Magnetization steps of spins 3/2 on a square prism with all its sides capped

All 12 sites have spin s = 3/2. H = Σ J Sᵢ·Sⱼ over 28 bonds:
J = 2 on 1–2, 1–4, 1–5, 2–3, 2–6, 3–4, 3–7, 4–8, 5–6, 5–8, 6–7, 7–8
J = 1 on 1–9, 1–12, 2–9, 2–10, 3–10, 3–11, 4–11, 4–12, 5–9, 5–12, 6–9, 6–10, 7–10, 7–11, 8–11, 8–12
Bound the lowest energy E(S) of each total spin. With M the total Sᶻ, which M are provably the ground state's in H − hM?

Bounds on E(S) are rounded outwards (lower ones down, upper ones up). Gaps, steps and percentages come from the printed numbers.

The polarized state has E(18) = 12×4.5 + 16×2.25 = 90. A magnon Σ uᵢS⁻ᵢ lowers this by ε if εuᵢ = Σⱼ J sⱼ(uᵢ − uⱼ). Here Σⱼ J sⱼ is 12 on {1…8} and 6 on {9,10,11,12}, which leads to ε(ε − 6)(ε − 9)²(ε − 15)³(ε − 21)(ε² − 15ε + 45)² = 0. The largest ε is 21. With each spin split into 2s spins 1/2, magnons are bosons whose hard cores and SᶻSᶻ repulsion (J > 0) only raise the energy, so E(18 − k) ≥ 90 − 21k, and ε is the saturation field. A mode with this ε has u = 1 on {1,3,6,8} and −1 on {2,4,5,7}, and 0 elsewhere.

For S = 6, split H − 3M into solvable pieces and their symmetry images, whose minima add up to a lower bound. S(A) sums the spins on the sites A, and a ⊗ b → c gives the sizes of two spins and of their sum. M′ is a piece's own M:
  (2/3) S₁·S(2,4,5) is least at 3/2 ⊗ 9/2 → 3: (2/3)×(−33/4) = −11/2 [8 images]
  (1/3) S(1,2,9)² − M′ is least at spin 1/2: (1/3)×(3/4) − 1×(1/2) = −1/4 [8 images]
  (1/6) S(1,5,9)² − (1/2)M′ is least at spin 1/2: (1/6)×(3/4) − (1/2)×(1/2) = −1/8 [8 images]
Bonds in several pieces get their full J: 3×2/3 = 2 on 1–2; 2×2/3 + 2×1/3 = 2 on 1–5; 2/3 + 1/3 = 1 on 1–9 (and bonds equivalent by symmetry). The pieces' fields total 2×1 + 2×1/2 = 3 on every site. Subtract the squares' s(s+1) terms, 45. The sum is −8×11/2 − 8×1/4 − 8×1/8 − 45 = −92, so at M = S, E(S) ≥ −92 + 3S.

A moment bound minimizes ⟨H⟩ requiring only ⟨O†O⟩ ≥ 0 for spin polynomials O of a given degree (at degree 3, scalars and vectors on connected sites), and that S² acts as S(S+1) in the moments used. From degree 2 it also uses two facts about a sector's lowest state: ⟨[H, Sᵢ·Sⱼ×Sₖ]⟩ = 0, and ⟨[O, [H, O]]⟩ ≥ 0 for O = Σ c Sᵢ·Sⱼ. At S = 6 the sizes are 9 (<0.1 s), 189 (0.3 s) and 1768 (6 s) moments. Certified bounds on E(S), with the pieces retuned for each S:
S | multiplets | magnons ≥ | pieces ≥ | degree 1 ≥ | degree 2 ≥ | degree 3 ≥ | trial ≤
17 | 11 | 69.00 | 69.00 | 19.00 | 68.74 | 68.99 | 69.00
16 | 66 | 48.00 | 48.00 | 1.25 | 49.00 | 49.39 | 49.40
15 | 286 | 27.00 | 29.00 | −15.01 | 30.77 | 31.22 | 31.24
14 | 989 | 6.00 | 10.00 | −29.75 | 14.04 | 14.51 | 14.55
13 | 2871 | −15.00 | −5.00 | −43.00 | −1.17 | −0.72 | −0.67
12 | 7216 | −36.00 | −20.00 | −54.75 | −14.87 | −14.45 | −14.39
11 | 16,016 | −57.00 | −33.00 | −65.00 | −27.06 | −26.67 | −26.62
10 | 31,812 | −78.00 | −46.00 | −73.75 | −37.73 | −37.38 | −37.32
9 | 57,068 | −99.00 | −55.00 | −80.99 | −46.88 | −46.58 | −46.52
8 | 93,016 | −120.00 | −64.00 | −86.73 | −54.53 | −54.25 | −54.19
7 | 138,216 | −141.00 | −69.00 | −90.97 | −60.66 | −60.41 | −60.35
6 | 187,396 | −162.00 | −74.00 | −93.70 | −65.27 | −65.07 | −65.01
5 | 231,308 | −183.00 | −77.00 | −94.93 | −67.48 | −67.15 | −67.00
4 | 258,192 | −204.00 | −80.00 | −94.76 | −68.18 | −67.85 | −67.57
3 | 256,816 | −225.00 | −83.00 | −94.36 | −68.21 | −67.82 | −67.04
2 | 220,286 | −246.00 | −86.00 | −94.06 | −68.24 | −67.71 | −66.96
1 | 149,226 | −267.00 | −86.00 | −93.86 | −68.27 | −67.60 | −67.05
0 | 52,844 | −288.00 | −86.00 | −93.76 | −68.22 | −67.51 | −67.15

Relative to the spectrum's width, about 90 + 67.57 = 157.57, the worst gaps to the trial energies are 140% for magnons (at S = 0), 12% for pieces (at S = 2), 32% for degree 1 (at S = 17), 0.81% for degree 2 (at S = 2) and 0.50% for degree 3 (at S = 3).

M = S is lowest wherever its trial energy − hS is below the lower bound − hS′ of every other spin S′. That proves these steps below saturation:
  M = 4 between h = −67.57 + 67.82 = 0.25 and −67.15 + 67.57 = 0.42
  M = 5 between h = −67 + 67.85 = 0.85 and −65.07 + 67 = 1.93
  M = 6 between h = −65.01 + 67.15 = 2.14 and −60.41 + 65.01 = 4.6
  M = 7 between h = −60.35 + 65.07 = 4.72 and −54.25 + 60.35 = 6.1
  M = 8 between h = −54.19 + 60.41 = 6.22 and −46.58 + 54.19 = 7.61
  M = 9 between h = −46.52 + 54.25 = 7.73 and −37.38 + 46.52 = 9.14
  M = 10 between h = −37.32 + 46.58 = 9.26 and −26.67 + 37.32 = 10.65
  M = 11 between h = −26.62 + 37.38 = 10.76 and −14.45 + 26.62 = 12.17
  M = 12 between h = −14.39 + 26.67 = 12.28 and −0.72 + 14.39 = 13.67
  M = 13 between h = −0.67 + 14.45 = 13.78 and 14.51 + 0.67 = 15.18
  M = 14 between h = 14.55 + 0.72 = 15.27 and 31.22 − 14.55 = 16.67
  M = 15 between h = 31.24 − 14.51 = 16.73 and 49.39 − 31.24 = 18.15
  M = 16 between h = 49.4 − 31.22 = 18.18 and 69 − 49.4 = 19.6
  M = 17 between h = 69 − 49.39 = 19.61 and 90 − 69 = 21
The widest of these, at 1/3 of the full M, spans 12% of the saturation field. With the upper and lower bounds swapped, the same test shows that S = 0 is never lowest at any h ≥ 0. The table leaves M = 1, 2 and 3 undecided.